A local energy with a node for a well between two plateaus

(a) A particle on the line has H = −d²/dx² + V with V = 12 tanh⁴x − (1/4) tanh³x (ħ²/2m = 1). E₀ < E₁ < … are its levels. Bound the excited level E₁.
(b) As in (a), with V = 12 tanh⁴x − 2 tanh³x.

Bounds are rounded outwards (lower ones down, upper ones up). Gaps and percentages come from the rounded numbers as printed.

(a) Put t = tanh x ∈ (−1, 1), so that t′ = 1 − t² and V = 12t⁴ − t³/4, which tends to 49/4 on the left and 47/4 on the right.

Let ξ = P exp(−∫W dx) have one node. States that vanish at ξ's node form a subspace of codimension one, on which Barta's argument works on each side, so E₁ ≥ inf U with U = Hξ/ξ = V + W′ − W² + (2WP′ − P″)/P. W is chosen to cancel the pole, and primes mean d/dx.

Take P = t and W = 0. Then
  2WP′ − P″ = 2t − 2t³ = (2 − 2t²)t
  V + W′ − W² = 12t⁴ − t³/4
  U = 12t⁴ − t³/4 − 2t² + 2
  U − 15/8 = 12t⁴ − t³/4 − 2t² + 1/8 = 12(t² − t/96 − 1/10)² + (1/32)(t − 2/5)² + 1411t²/3840 ≥ 0
so E₁ ≥ 15/8 = 1.875.

Take P = t and W = 2t. Then
  2WP′ − P″ = 6t − 6t³ = (6 − 6t²)t
  V + W′ − W² = 12t⁴ − t³/4 − 6t² + 2
  U = 12t⁴ − t³/4 − 12t² + 8
  U − 29/6 = 12t⁴ − t³/4 − 12t² + 19/6 = 12(t² − t/96 − 1/2)² + (1 − t)(t/768 + 97/768) + 31/768 ≥ 0
so E₁ ≥ 29/6 > 4.833.

Upper bound. The eigenvalues of H on any two-dimensional subspace, its Ritz values, lie above E₀ and E₁ in turn. Take φ = sech²x and the orthogonal χ = tφ. Matrix elements are taken as (g, Hh) = ∫(g′h′ + Vgh). Averaging over the normalized φ², (n + 4)⟨tⁿ⁺¹⟩ = n⟨tⁿ⁻¹⟩, so ⟨t⟩ = 0, ⟨t²⟩ = 1/5, ⟨t³⟩ = 0, ⟨t⁴⟩ = 3/35, ⟨t⁵⟩ = 0 and ⟨t⁶⟩ = 1/21. Then
  (φ, Hφ) = ⟨12t⁴ − t³/4 + 4t²⟩ = 36/35 + 4/5 = 64/35
  (φ, Hχ) = ⟨12t⁵ − t⁴/4 + 6t³ − 2t⟩ = −3/140
  (χ, Hχ) = ⟨12t⁶ − t⁵/4 + 9t⁴ − 6t² + 1⟩ = 4/7 + 27/35 − 6/5 + 1 = 8/7
  ‖χ‖² = ⟨t²⟩ = 1/5
The Ritz values solve (E − 64/35)(E − 40/7) = 9/3920, so E₀ ≤ 132/35 − √((68/35)² + 9/3920) < 1.828 and E₁ ≤ 132/35 + √((68/35)² + 9/3920) < 5.715.

So 4.833 ≤ E₁ ≤ 5.715, a gap of 23% of the spacing E₁ − E₀ (3.91). Numerically (uncertified) E₁ ≈ 5.6812. On the same scale the lower bounds 1.875 and 4.833 miss it by 97% and 22%, and the upper by 0.86%.

(b) Put t = tanh x ∈ (−1, 1), so that t′ = 1 − t² and V = 12t⁴ − 2t³, which tends to 14 on the left and 10 on the right.

Take P = t and W = 0. Then
  2WP′ − P″ = 2t − 2t³ = (2 − 2t²)t
  V + W′ − W² = 12t⁴ − 2t³
  U = 12t⁴ − 2t³ − 2t² + 2
  U − 9/5 = 12t⁴ − 2t³ − 2t² + 1/5 = (t − 3/8)²[12(t + 7/24)² + 7/24] + t²/4 + 79/5120 ≥ 0
so E₁ ≥ 9/5 = 1.8.

Take P = t − 1/12 and W = 2t − 1/4. Then
  2WP′ − P″ = −6t³ + t²/2 + 6t − 1/2 = (6 − 6t²)(t − 1/12)
  V + W′ − W² = 12t⁴ − 2t³ − 6t² + t + 31/16
  U = 12t⁴ − 2t³ − 12t² + t + 127/16
  U − 29/6 = 12t⁴ − 2t³ − 12t² + t + 149/48 = 12(t² − t/12 − 1/2)² + (1/12)(t + 1)(1 − t) + 1/48 ≥ 0
so E₁ ≥ 29/6 > 4.833.

Upper bound. Take φ = e^(x/4) sech²x and the orthogonal χ = (t − 1/8)φ. Averaging over the normalized φ², (n + 4)⟨tⁿ⁺¹⟩ = n⟨tⁿ⁻¹⟩ + (1/2)⟨tⁿ⟩, so ⟨t⟩ = 1/8, ⟨t²⟩ = 17/80, ⟨t³⟩ = 19/320, ⟨t⁴⟩ = 61/640, ⟨t⁵⟩ = 73/2048 and ⟨t⁶⟩ = 225/4096. Then
  (φ, Hφ) = ⟨12t⁴ − 2t³ + 4t² − t + 1/16⟩ = 183/160 − 19/160 + 17/20 − 1/8 + 1/16 = 29/16
  (φ, Hχ) = ⟨12t⁵ − 7t⁴/2 + 25t³/4 − 7t²/4 − 29t/16 + 31/128⟩ = 219/512 − 427/1280 + 95/256 − 119/320 − 29/128 + 31/128 = 279/2560
  (χ, Hχ) = ⟨12t⁶ − 5t⁵ + 155t⁴/16 − 97t³/32 − 89t²/16 + 31t/32 + 961/1024⟩ = 675/1024 − 365/2048 + 1891/2048 − 1843/10240 − 1513/1280 + 31/256 + 961/1024 = 11283/10240
  ‖χ‖² = ⟨t² − t/4 + 1/64⟩ = 17/80 − 1/32 + 1/64 = 63/320
The Ritz values solve (E − 29/16)(E − 3761/672) = 8649/143360, so E₀ ≤ 4979/1344 − √((2543/1344)² + 8649/143360) < 1.797 and E₁ ≤ 4979/1344 + √((2543/1344)² + 8649/143360) < 5.613.

So 4.833 ≤ E₁ ≤ 5.613, a gap of 20% of the spacing E₁ − E₀ (3.84). Numerically (uncertified) E₁ ≈ 5.5795. On the same scale the lower bounds 1.800 and 4.833 miss it by 98% and 19%, and the upper by 0.87%.